A Delsarte–Yudin test of the Witting polytope as a ground state of (1 − r²)⁴ on ℂP³

N = 40 pure states of a system with 4 levels act as classical particles. Unit vectors x and y have the distance r = √(1 − |⟨x,y⟩|²). The energy E sums (1 − r²)⁴ over all 780 pairs, and E₀ is its minimum. The candidate is the 40 complex lines through the roots of E₈, taken as an Eisenstein lattice.

Bounds are rounded outwards (lower ones down, upper ones up).

Squared overlaps of different lines are 0 or 1/3. The lines form a tight frame, so those with one line sum to 40/4 = 10, and 27 are 1/3.

With t = |⟨x,y⟩|², a pair has f(t) = t⁴. The zonal polynomials of ℂP³ are P₁ = (4t − 1)/3, P₂ = (15t² − 10t + 1)/6, P₃ = (56t³ − 63t² + 18t − 1)/10, P₄ = (210t⁴ − 336t³ + 168t² − 28t + 1)/15, … Decimals are calculated from unrounded values, and then rounded.
t | partners n | f | P₁ | P₂ | P₃ | P₄
0 | 12 | 0 | −1/3 | 1/6 | −1/10 | 1/15
1/3 | 27 | 1/81 | 1/9 | −1/9 | 1/135 | 13/405
So E/N = ½ Σ n f = 1/6. The candidate's structure factors S_k = 1 + Σ n P_k are S₁ = 0, S₂ = 0, S₃ = 0, S₄ = 8/3, so it's a 3-design. Any configuration's S_k are sums of squares, and for h = Σ c_k P_k,
2E/N = 40c₀ − h(1) + Σ n (f − h) + Σ_(k≥1) c_k S_k.
A bound needs h ≤ f and c₁, c₂, … ≥ 0.

Equality needs h to touch f at each of the candidate's values of t, tangentially except at 0. That takes degree 2, which the design's strength covers. The divided differences of f at 0, 1/3, 1/3 are
order 0: 0, 1/81, 1/81
order 1: 1/27, 4/27
order 2: 1/3
Newton's products expand as
t = 1/4 + (3/4) P₁
t(t − 1/3) = 1/60 + (1/4) P₁ + (2/5) P₂
So h = 2/135 + (1/9) P₁ + (2/15) P₂. The slack f − h = (1/3)t(t − 1/3)²(2 + 3t) is nonnegative on [0, 1).

Hence E₀/N ≥ (40c₀ − h(1))/2 = (40 × 2/135 − 7/27)/2. Both slack sums vanish exactly on the candidate, so it is a ground state, and 0.166666 ≤ E₀/N ≤ 0.166667. Newton's products have no negative coefficient on P₁, P₂, …, so the proof works for every f with nonnegative derivatives: the candidate is universally optimal in Cohn and Kumar's sense.

Lower degrees give 0.05 (degree 1, contacts at 0.231).